Density-matrix bounds for BeF and P₂ at infinite separation

A is BeF. The bond length is set to 1.40 Å. H_A is its Coulomb Hamiltonian in the natural orbitals of a ²A₁ CASSCF(5,5)/cc-pVDZ solution (C2v labels), with 4 inner orbitals (4 a₁) kept full. It is counted from the determinant with occupations |22100⟩, at −114.1142 hartree.
1 (b₁), 2 (b₂): F 2pπ
3 (a₁): σ on Be; Be 2s 77%, Be 2p 21%
4 (b₁), 5 (b₂): partly outer F pπ

B is diphosphorus (P₂). The bond length is set to 1.89 Å. H_B is its Coulomb Hamiltonian in the natural orbitals of a ¹Ag CASSCF(4,4)/cc-pVDZ solution (D2h labels), with 13 inner orbitals (5 ag, 1 b₂g, 1 b₃g, 4 b₁u, 1 b₂u, 1 b₃u) kept full. It is counted from the determinant with occupations |2200⟩, at −681.4645 hartree.
6 (b₂u), 7 (b₃u): π; P 3p 99%
8 (b₂g), 9 (b₃g): π*; P 3p 100%

E is the lowest energy, in millihartree (mEh), of H = H_A + H_B with 9 electrons, in any spin and shared in any way between these fixed orbitals. This finite model is defined by its integrals in double precision, and its lower bounds say nothing about the continuum. Does a lower bound for the whole equal the sum of those for the parts?

Energy bounds are rounded outwards (lower ones down, upper ones up). The gaps and percentages that follow come from the printed numbers.

⟨H⟩ is linear in the one- and two-electron density matrices (the moments), so its minimum under conditions that every state obeys is a lower bound, here certified in interval arithmetic. The minimizing moments are called the optimum. With annihilators a, occupations n = a†a and their total N, ⟨Y†Y⟩ ≥ 0 for any linear combination Y of monomials aa (D), a†a† (Q) or a†a (G). For aaa (T1) or a†aa (T2), the three-electron terms cancel in ⟨Y†Y + YY†⟩ ≥ 0. T2′ is ⟨Y†Y + CC†⟩ ≥ 0, where C is of type a†aa and Y adds single annihilators to it.

With 5 electrons, A's lowest doublet has the leading weights |22100⟩ 0.983, |11111⟩ 0.0081, |02120⟩ 0.0044, |20102⟩ 0.0044. With 4 electrons, B's lowest singlet has the leading weights |2200⟩ 0.909, |1111⟩ 0.029, |2020⟩ 0.029, |0202⟩ 0.029. H conserves N_A, the number of electrons on A, so each part can be bounded alone at each charge, by DQG from below and full CI from above.
N_A | charges | spins of the trial states | E_A in | E_B in | sum in
3 | BeF²⁺ + P₂²⁻ | 1/2, 1 | [1103.9, 1109.6] | [447.3, 447.4] | [1551.2, 1557.0]
4 | BeF⁺ + P₂⁻ | 0, 1/2 | [291.3, 291.9] | [32.4, 41.1] | [323.7, 333.0]
5 | BeF + P₂ | 1/2, 0 | [−50.882, −49.835] | [−61.101, −58.628] | [−111.983, −108.463]
6 | BeF⁻ + P₂⁺ | 0, 1/2 | [12.7, 13.3] | [325.1, 333.9] | [337.8, 347.2]
7 | BeF²⁻ + P₂²⁺ | 1/2, 1 | [1250.4, 1256.3] | [1033.0, 1033.1] | [2283.4, 2289.4]
By the same method, the other splits lie above 3743. So −111.983 ≤ E ≤ −108.463, and this model's lowest split is BeF + P₂. T1 and T2′ on each part raise the lower bound to −109.306. The trial energy of BeF⁺ + P₂⁻ is 441.463 mEh higher. This transfer energy is not the real species', since the orbitals were optimized for BeF + P₂, and favour those charges. The correlation energy, −E, is thus 108.463 mEh.

Now bound all 9 orbitals together, with spin-averaged moments and only ⟨X(N − 9)⟩ = 0 for X = 1 or a†a. The integer cuts are ⟨(N_A − j)(N_A − j − 1)⟩ ≥ 0 for whole j, which hold since no integer lies between j and j + 1. Gaps are to the numerically exact trial energy, −108.463. The last four columns are rounded, uncertified moments of each optimum.
conditions | E ≥ | gap over correlation energy | seconds | ⟨N_A⟩ | its variance | ⟨H_A⟩ | ⟨H_B⟩
DQ | −3124 | 2780% | 0.1 | 5.000 | −12.000 | −1578.7 | −1544.6
DQ, and variance ≥ 0 | −390 | 260% | 0.2 | 5.000 | 0.000 | −176.6 | −212.9
DQG | −112.02 | 3.3% | 0.3 | 4.999 | 0.000 | −50.8 | −61.2
DQG+T1 | −110.444 | 1.8% | 0.9 | 5.000 | 0.000 | −50.3 | −60.1
DQG, plus T1 and T2′ on each part | −109.354 | 0.82% | 0.5 | 5.000 | 0.000 | −50.1 | −59.3
DQG+T1+T2′ | −109.306 | 0.78% | 2.4 | 5.000 | 0.000 | −49.9 | −59.4
DQG and integer cuts | −111.99 | 3.3% | 0.4 | 5.000 | 0.000 | −50.9 | −61.1
DQG+T1+T2′ and integer cuts | −109.306 | 0.78% | 2.3 | 5.000 | 0.000 | −49.9 | −59.4

DQ allows a negative variance, which G forbids with Y = N_A − 5.000. Variance ≥ 0 alone brings 91% of G's gain. DQG on the whole is 0.037 mEh (0.034% of the correlation energy) below DQG on the parts. Its occupations are 1.98, 1.98, 1.00, 0.02, 0.02, 1.90, 1.90, 0.10, 0.10, against 1.98, 1.98, 1.00, 0.02, 0.02, 1.90, 1.90, 0.10, 0.10 in Ψ, the product of the two trial states, each averaged over its spin. The line through A's lower bounds at 4 and 5 electrons passes under those at every other charge, shown or not, so H_A ≥ 291.3 − 342.182(N_A − 4). At ⟨N_A⟩ − 4 = 0.9988 that asks for −50.5, and the optimum's −50.8 breaks it.

The DQG optimum violates T1 within one part, for example on orbitals 6 [B: π], 8 [B: π*] and 9 [B: π*]. Take Y₁ = a₉↑a₈↓a₆↑ and Y₂ = a₉↑a₈↑a₆↓ (braces are anticommutators).
rounded mean of | Ψ | DQG
{Y₁†, Y₁} = n₆↑n₈↓n₉↑ + (1−n₆↑)(1−n₈↓)(1−n₉↑) = 1 − n₆↑ − n₈↓ − n₉↑ + n₆↑n₈↓ + n₆↑n₉↑ + n₈↓n₉↑ | 0.0046 | 0.0049
{Y₂†, Y₂} = n₆↓n₈↑n₉↑ + (1−n₆↓)(1−n₈↑)(1−n₉↑) | 0.0051 | 0.0037
{Y₁†, Y₂} = [n₉↑ + (1−n₉↑)]a†₆↑a†₈↓a₈↑a₆↓ = a†₆↑a†₈↓a₈↑a₆↓ | 0.0048 | 0.0069
In the last column the cross term's size exceeds the Cauchy–Schwarz limit √(0.0049×0.0037) = 0.0043. For Y = Y₁ − Y₂, ⟨Y†Y + YY†⟩ = 0.0049 + 0.0037 − 2×0.0069 = −0.0052, against 0.0001 in Ψ. Adding this 2×2 block gives E ≥ −111.97, closing 1.4% of the gap.

The DQG optimum violates T2 within one part, for example on orbitals 6 [B: π], 7 [B: π] and 9 [B: π*]. Take Y₁ = a†₇↑a₉↑a₆↑ and Y₂ = a†₇↓a₉↓a₆↑.
rounded mean of | Ψ | DQG
{Y₁†, Y₁} = n₆↑(1−n₇↑)n₉↑ + (1−n₆↑)n₇↑(1−n₉↑) = n₇↑ − n₆↑n₇↑ + n₆↑n₉↑ − n₇↑n₉↑ | 0.0057 | 0.0049
{Y₂†, Y₂} = n₆↑(1−n₇↓)n₉↓ + (1−n₆↑)n₇↓(1−n₉↓) | 0.0062 | 0.0037
{Y₁†, Y₂} = −[n₆↑ + (1−n₆↑)]a†₇↓a†₉↑a₉↓a₇↑ = −a†₇↓a†₉↑a₉↓a₇↑ | −0.0048 | −0.0069
In the last column the cross term's size exceeds the Cauchy–Schwarz limit √(0.0049×0.0037) = 0.0043. For Y = Y₁ + Y₂, ⟨Y†Y + YY†⟩ = 0.0049 + 0.0037 − 2×0.0069 = −0.0052, against 0.0023 in Ψ. Adding this 2×2 block gives E ≥ −111.96, closing 1.7% of the gap. Some other tries are left out.